A two-dimensional exciton with Rashba coupling in both bands

In effective atomic units, H = ½p² + ½(σ_xp_y − σ_yp_x) + 0.4(τ_xp_y − τ_yp_x) − 1/r describes the relative motion at zero total momentum, with Pauli matrices σ and τ for the two carriers and no exchange. Enclose E, the lowest level with J_z = L_z + (σ_z + τ_z)/2 = 0 and odd parity under x → −x combined with σ_xτ_x, in the 2D continuum.

Bounds are rounded outwards (lower ones down, upper ones up), and each ε up to which W ≥ 0 is proved is rounded down. Gaps and percentages come from the printed numbers.

The mirror parity makes the two helicities opposite, so the couplings subtract. Without the attraction, H₀ has in this sector the lowest band ½p² − √((0.1p_y)² + (0.1p_x)²). Its minimum is at |p| = 0.1, where the energy is E₀ = −0.1²/2 = −0.005. Below, a label (m, spin) stands for its normalized projection on the mirror sector, so that m = 0 with ↑↓ has the spinor (|↑↓⟩ − |↓↑⟩)/√2.

Absorbing the coupling into a matrix gauge field costs at most (0.81 + 0.81)/2, so the diamagnetic inequality gives E ≥ −2 − 0.81 = −2.81. Giving 0.475p² to the attraction puts its lowest level in this sector, n = 1/2, at −2/0.95. Then the band of H₀ − 0.475p² starts at −0.1²/0.1 = −0.1. Together, E ≥ −2.206. From above, the trial function e^(−λr) with n, m, spin = 1/2, 0, ↑↓ has ⟨H⟩ = 0.5λ² − 2λ, and λ = 2 gives E ≤ −2.

To prove E ≥ ε, show that H − ε has no negative eigenvalue. For a share t of the kinetic energy, write H − ε = [t(p² + λ²)/2 − 1/r] + W. The bracket is diagonal in the Sturmians, which are Coulomb functions with the common exponent λ and ⟨1/r⟩ = 1. Its entries are tλn − 1, with n = radial nodes + |m| + ½, so only the first few are negative. If W ≥ 0, then W ≥ WP(PWP)⁻¹PW for any projector P (Aronszajn), and with P on a few Sturmians that leaves a finite matrix. For one function φ, with w = ⟨s, Wφ⟩ on each Sturmian s, the determinant changes sign, so that one negative eigenvalue is lifted, if ⟨φ, Wφ⟩ + Σw²/(tλn − 1) < 0. Sturmians left out of a table have w = 0.

Take t = 0.952, λ = 2 and ε = −2.011. Then the band of H₀ − 0.476p² starts at −0.1²/0.096 = −5/48. That is at least ε + tλ²/2 = −0.107, so W ≥ 0. For the single Sturmian φ with n, m, spin = 1/2, 0, ↑↓,
  Wφ = [0.048/r + 0.011 + ½(σ_xp_y − σ_yp_x) + 0.4(τ_xp_y − τ_yp_x)]φ.
The table has each operator's element between s and φ at λ = 1. By scaling, w is their sum with the weights 0.011/2 = 0.0055, 0.5 and 0.4, plus 0.048 for s = φ.
s (n, m, spin) | overlap | σ_xp_y − σ_yp_x | τ_xp_y − τ_yp_x | w | tλn − 1 | w²/(tλn − 1)
1/2, 0, ↑↓ | 1/2 | 0 | 0 | 0.05075 | −0.048 | −0.05366
3/2, 0, ↑↓ | −1/2 | 0 | 0 | −0.002750 | 1.856 | 4.1e-6
3/2, 1, ↓↓ | 0 | √2/2 | −√2/2 | 0.07071 | 1.856 | 0.002694
The last column and ⟨φ, Wφ⟩ = 0.05075 add up to −2.1e-4 < 0. That lifts the bracket's only negative entry, so E ≥ −2.011.

Now P takes all Sturmians with n ≤ N. The upper bound is Rayleigh–Ritz's in the same shells, with its own λ, and both are checked in interval arithmetic.
N | functions | λ | t | lower | upper | gap/binding | seconds, given λ
1/2 | 1 | 2 | 0.952 | −2.0103 | −2.0000 | 0.0051 | 0.008
3/2 | 3 | 2 | 0.95 | −2.00998167 | −2.0099751 | 3.3e-6 | 0.007
5/2 | 5 | 2 | 0.95 | −2.0099813743 | −2.0099813662 | 4.0e-9 | 0.007
The binding energy obeys 2.0049813662 ≤ E₀ − E ≤ 2.0049813743, and relative gaps use its lower end. The earlier lower bounds fall short of the best upper one by 40% (diamagnetic inequality), 9.8% (shared kinetic energy) and 0.051% (one-function projection).

Perturbation theory from −2 adds −0.01 (|m| = 1) at second order. Its total, −2.0100000, is below the best lower bound by 0.00093% of the binding energy.

At N = 1/2 and λ = 2, a small t leaves more Sturmians with tλn < 1, and a large t makes W ≥ 0 fail sooner:
t | 1/(tλ) | W ≥ 0 is proved up to ε = | lower
0.1 | 5.00 | −0.206 | none found
0.2 | 2.50 | −0.407 | none found
0.5 | 1.00 | −1.010 | −2.041
0.952 | 0.525 | −2.009 | −2.0103
0.97 | 0.515 | −2.1067 | −2.1067

The best Ritz function's moments (uncertified), with the first trial's in brackets, are ⟨1/r⟩ ≈ 4.00 (4.00), ⟨r⟩ ≈ 0.500 (0.500), ⟨σ_xp_y − σ_yp_x⟩ ≈ −0.199 (0), ⟨τ_xp_y − τ_yp_x⟩ ≈ 0.199 (0) and ⟨σ·τ⟩ ≈ −2.99 (−3.00).

Varying a factor on the coupling:
factor | E₀ | binding at least | at most
0.3 | −0.00045 | 2.0004 | 2.0005
0.7 | −0.00245 | 2.0024 | 2.0025
1 | −0.005 | 2.0049 | 2.0050
1.4 | −0.0098 | 2.0097 | 2.0098

The sector's lowest level of H + g(σ_xp_y − σ_yp_x) is concave in g, and its slope is the mean ⟨σ_xp_y − σ_yp_x⟩. So the chords between lower bounds at ±g and E ≤ −2.0099813662 enclose that mean.
g | lower at g | lower at −g | mean ≥ | ≤
0.1 | −2.0397077860 | −2.0000000001 | −0.30 | −0.09
0.01 | −2.0120727682 | −2.0080877644 | −0.210 | −0.189
0.002 | −2.0103838443 | −2.0095868158 | −0.2013 | −0.1972